Proving Temple's hypothesis for ¹Σ⁺, ³Σ⁺ and ³Π in LiHe₂H⁶⁺ (line, R = 0.8 bohr)

Two electrons move in the continuum around fixed nuclei: He(1), Li, H and He(2) lie on a line in that order, with spacing R, where R = 0.8. In atomic units Ĥ = h₁ + h₂ + 1/r₁₂, with h = −∇²/2 − 2/r_He(1) − 3/r_Li − 1/r_H − 2/r_He(2). Energies omit the nuclear repulsion, 2/0.8 + 3/0.8 + 6/0.8 + 2/1.6 + 6/1.6 + 4/2.4 ≈ 20.417. The point group is C∞v, of whose rotations about the z axis only multiples of 45° are used to sort the states. In each of the sectors ¹Σ⁺ (totally symmetric), ³Σ⁺ and ³Π (transforming like x), the levels are E₀ ≤ E₁ ≤ …, with each multiplet counted once. How much repulsion must a bound on E₁ keep for Temple's inequality to bound E₀?

Bounds are rounded outwards (lower ones and ρ down, upper ones up). Gaps and widths come from the printed numbers, and the gaps are rounded up.

For a normalized ψ of K symmetrized correlated Gaussians, λ = ⟨Ĥ⟩ is an upper bound and r = (Ĥ − λ)ψ is the residual. If λ < ρ ≤ E₁, then (Ĥ − E₀)(Ĥ − ρ) ≥ 0, which gives Temple's E₀ ≥ λ − ‖r‖²/(ρ − λ). Even with half its kinetic energy, h is certified to stay above −15.2. So with T the electrons' kinetic energy and any s > 0, Ĥ + c ≥ (T + s)/2 for c = 30.4 + s/2. Dividing the product by Ĥ + c discounts the residual's short wavelengths, and gives the weighted bound E₀ ≥ λ − μ(ρ + c)/(ρ − λ) for a certified μ ≥ 2⟨r|(T + s)⁻¹|r⟩. Both norms are rounded up far enough to cover the rounding of λ.

The states of h below −2.33 are counted by the eigenvalues above 1 of its Birman–Schwinger kernel. Expanding that in 1540 Sturmians, with a bound on the rest, shows that eigenvalue number 16 is at most 0.958, so there are only 15: 7×σ + 3×π + δ. Gaussian orbitals |i⟩ approximate those, and 3×π + 6×σ + δ more, marked °, allow for correlation. Bounds on their residuals prove h ≥ Σ eᵢ|i⟩⟨i| − 2.33(1 − P), where P projects on all 29. These are the main ones used below, with their radius about the centre of charge, their mean inverse distance from each kind of centre (which shows where they sit) and their e:

orbital | √⟨r²⟩ | ⟨1/r_He(1)⟩ | ⟨1/r_Li⟩ | ⟨1/r_H⟩ | ⟨1/r_He(2)⟩ | e
1σ | 0.655 | 1.38 | 3.01 | 1.23 | 0.62 | −9.539
2σ | 1.11 | 1.12 | 1.03 | 1.55 | 1.37 | −6.512
3σ | 1.32 | 1.55 | 1.25 | 0.93 | 1.19 | −5.477
1π | 1.19 | 0.85 | 1.11 | 0.90 | 0.61 | −4.573
4σ | 1.5 | 0.69 | 1.08 | 0.90 | 0.99 | −3.847
2π | 1.7 | 0.68 | 0.71 | 0.77 | 0.73 | −3.276
5σ | 1.8 | 0.72 | 0.75 | 1.06 | 0.74 | −3.248
6σ | 2.3 | 0.82 | 0.64 | 0.51 | 0.50 | −2.606
3π | 2.3 | 0.53 | 0.63 | 0.55 | 0.44 | −2.493
7σ | 2.4 | 0.54 | 0.56 | 0.55 | 0.67 | −2.432
4π° | 1.4 | 1.06 | 0.88 | 0.83 | 0.85 | −1.952
8σ° | 1.7 | 0.90 | 1.46 | 0.76 | 0.92 | −1.753
5π° | 1.7 | 0.76 | 0.91 | 1.00 | 0.77 | −1.507
10σ° | 1.9 | 1.60 | 1.08 | 0.78 | 0.73 | −0.856

Without repulsion a configuration has its bare energy, the sum of its e. A state with an electron outside P is only known to lie above −9.539 − 2.33 = −11.869, a ceiling on every bound from these orbitals. Bazley's projection restores part of the repulsion: by Cauchy–Schwarz, 1/r₁₂ is at least the operator that is (Q r₁₂ Q)⁻¹ on a set Q of configurations and 0 elsewhere, so that replacement lowers every level. A bound is set either by an eigenvalue of the matrix inside Q or by something left outside. Q starts from the lowest two configurations. Each later step adds the lowest one outside if that holds the bound down, and otherwise the one that gains most at that step. The first few give a certificate: with their bare energies D on a diagonal and a rounded matrix M ≥ Q r₁₂ Q, completing squares in D + M⁻¹ − x leaves as many negative ones as there are eigenvalues below x. That is done with the exact M⁻¹ and shown rounded, without terms under 0.0005, and rounding M and x can leave it a little below the table's row for the same configurations. The conclusions use each table's last row, and not these short certificates. Each table also shows how far below λ the two bounds on E₀ fall with that ρ, rounded up.

¹Σ⁺ has 13·14/2 (σ⊗σ) + 6·7/2 (π⊗π) + 2·3/2 (δ⊗δ) = 115 configurations. With K = 256 (27 s), λ = −17.3126746, ‖r‖² = 0.479, s = 5, c = 32.9 and μ = 1.07×10⁻⁵.

added to Q | its bare energy | ρ set by | ρ | ρ − λ | Temple gap | weighted gap
nothing |  | 1σ 2σ | −16.051 | 1.2616746 | 0.380 | 0.0001429
(1σ)² | −9.539 − 9.539 = −19.078 | 1σ 2σ | −16.051 | 1.2616746 | 0.380 | 0.0001429
1σ 2σ | −9.539 − 6.512 = −16.051 | Q's matrix | −15.189 | 2.1236746 | 0.226 | 0.0000893
1σ 4σ | −9.539 − 3.847 = −13.386 | Q's matrix | −15.167 | 2.1456746 | 0.224 | 0.0000885
1σ 5σ | −9.539 − 3.248 = −12.787 | Q's matrix | −15.151 | 2.1616746 | 0.222 | 0.0000879
(2σ)² | −6.512 − 6.512 = −13.024 | Q's matrix | −15.143 | 2.1696746 | 0.221 | 0.0000876
1σ 8σ° | −9.539 − 1.753 = −11.292 | Q's matrix | −15.136 | 2.1766746 | 0.221 | 0.0000874
all 115 |  | Q's matrix | −15.072 | 2.2406746 | 0.214 | 0.0000852

Dropping the repulsion already gives ρ > λ. For the first three, with x = −15.168:

rows of M | rows of M⁻¹, to four decimals | diagonal of D + M⁻¹ − x
0.713  −0.063  −0.163 | 1.4512  0.1101  0.1705 | −2.4588
−0.063  1.169  −0.219 | 0.1101  0.8874  0.1388 | 0.0044
−0.163  −0.219  1.529 | 0.1705  0.1388  0.6921 | 2.4741

The quadratic form is about 2.474(v₃ + 0.069v₁ + 0.056v₂)² − 2.471(v₁ − 0.041v₂)² + 0.0007v₂². Outside Q nothing is below 1σ 3σ at −15.016, so E₁ ≥ −15.168, against the table's −15.167.

³Σ⁺ has 13·12/2 (σ⊗σ) + 6·5/2 (π⊗π) + 2·1/2 (δ⊗δ) = 94 configurations. With K = 256 (27 s), λ = −15.227516, ‖r‖² = 0.562, s = 5, c = 32.9 and μ = 3.66×10⁻⁵.

added to Q | its bare energy | ρ set by | ρ | ρ − λ | Temple gap | weighted gap
nothing |  | 1σ 3σ | −15.016 | 0.211516 | 2.66 | 0.003095
1σ 2σ | −9.539 − 6.512 = −16.051 | 1σ 3σ | −15.016 | 0.211516 | 2.66 | 0.003095
1σ 3σ | −9.539 − 5.477 = −15.016 | Q's matrix | −14.248 | 0.979516 | 0.574 | 0.000697
1σ 6σ | −9.539 − 2.606 = −12.145 | Q's matrix | −14.237 | 0.990516 | 0.568 | 0.000690
1σ 10σ° | −9.539 − 0.856 = −10.395 | Q's matrix | −14.227 | 1.000516 | 0.562 | 0.000684
2σ 4σ | −6.512 − 3.847 = −10.359 | Q's matrix | −14.220 | 1.007516 | 0.558 | 0.000679
1σ 7σ | −9.539 − 2.432 = −11.971 | Q's matrix | −14.216 | 1.011516 | 0.556 | 0.000677
all 94 |  | Q's matrix | −14.162 | 1.065516 | 0.528 | 0.000644

Dropping the repulsion already gives ρ > λ. For the first three, with x = −14.238:

rows of M | rows of M⁻¹, to four decimals | diagonal of D + M⁻¹ − x
1.359  −0.211  −0.054 | 0.7560  0.1222  0.0312 | −1.0570
−0.211  1.357  −0.202 | 0.1222  0.7674  0.0770 | −0.0106
−0.054  −0.202  2.099 | 0.0312  0.0770  0.4846 | 2.5776

The quadratic form is about 2.578(v₃ + 0.012v₁ + 0.030v₂)² − 1.057(v₁ − 0.115v₂)² + 0.0010v₂². Outside Q nothing is below 1σ 4σ at −13.386, so E₁ ≥ −14.238, against the table's −14.237.

³Π has 13·6 (σ⊗π) + 6·2 (π⊗δ) = 90 configurations. With K = 256 (56 s), λ = −13.22069, ‖r‖² = 0.670, s = 10, c = 35.4 and μ = 4.74×10⁻⁵. This ψ also reaches ³Φ, which Bazley's bound puts above −11.869.

added to Q | its bare energy | ρ set by | ρ | ρ − λ | Temple gap | weighted gap
nothing |  | 1σ 2π | −12.815 | 0.40569 | 1.66 | 0.00264
1σ 1π | −9.539 − 4.573 = −14.112 | 1σ 2π | −12.815 | 0.40569 | 1.66 | 0.00264
1σ 2π | −9.539 − 3.276 = −12.815 | Q's matrix | −12.224 | 0.99669 | 0.673 | 0.00111
1σ 5π° | −9.539 − 1.507 = −11.046 | Q's matrix | −12.195 | 1.02569 | 0.654 | 0.00108
1σ 4π° | −9.539 − 1.952 = −11.491 | Q's matrix | −12.191 | 1.02969 | 0.651 | 0.00107
2σ 4π° | −6.512 − 1.952 = −8.464 | Q's matrix | −12.187 | 1.03369 | 0.649 | 0.00107
2σ 3π | −6.512 − 2.493 = −9.005 | Q's matrix | −12.186 | 1.03469 | 0.648 | 0.00107
all 90 |  | Q's matrix | −12.172 | 1.04869 | 0.639 | 0.00105

Dropping the repulsion already gives ρ > λ. For the first three, with x = −12.196:

rows of M | rows of M⁻¹, to four decimals | diagonal of D + M⁻¹ − x
1.267  −0.125  −0.033 | 0.7967  0.0668  0.0337 | −1.1193
−0.125  1.712  −0.436 | 0.0668  0.6321  0.1692 | 0.0131
−0.033  −0.436  1.642 | 0.0337  0.1692  0.6546 | 1.8046

The quadratic form is about 1.805(v₃ + 0.019v₁ + 0.094v₂)² − 1.120(v₁ − 0.057v₂)² + 0.0008v₂². Outside Q nothing is below 1σ 3π at −12.032, so E₁ ≥ −12.196, against the table's −12.195.

Below, E₀ is enclosed by λ and the smallest gap. Separate Ritz calculations bound E₁ from above. The width of E₀'s enclosure is given relative to the ionization energy (the ion's ground energy, from a separate trial function, less this level's upper bound: −9.537 + 17.312 = 7.775 for ¹Σ⁺, −9.537 + 15.227 = 5.690 for ³Σ⁺, −9.537 + 13.220 = 3.683 for ³Π).

sector | leading configurations of E₀ → E₁ (uncertified) | E₀ | width | E₁ | E₁ − E₀
¹Σ⁺ | (1σ)² (97%) → 1σ 2σ (92%) | [−17.3127598, −17.3126746] | 0.0011% | [−15.072, −15.037] | [2.240, 2.276]
³Σ⁺ | 1σ 2σ (97%) → 1σ 3σ (97%) | [−15.228160, −15.227516] | 0.011% | [−14.162, −14.144] | [1.065, 1.085]
³Π | 1σ 1π (98%) → 1σ 2π (98%) | [−13.22174, −13.22069] | 0.029% | [−12.172, −12.143] | [1.048, 1.079]

The second Ritz value of ψ's Gaussians, −14.140 in ³Σ⁺, is above E₁ and would be a false ρ. The lowest triplet is ³Σ⁺, as the same methods give ³Π ≥ −13.22174 and at least −11.869 in every other sector.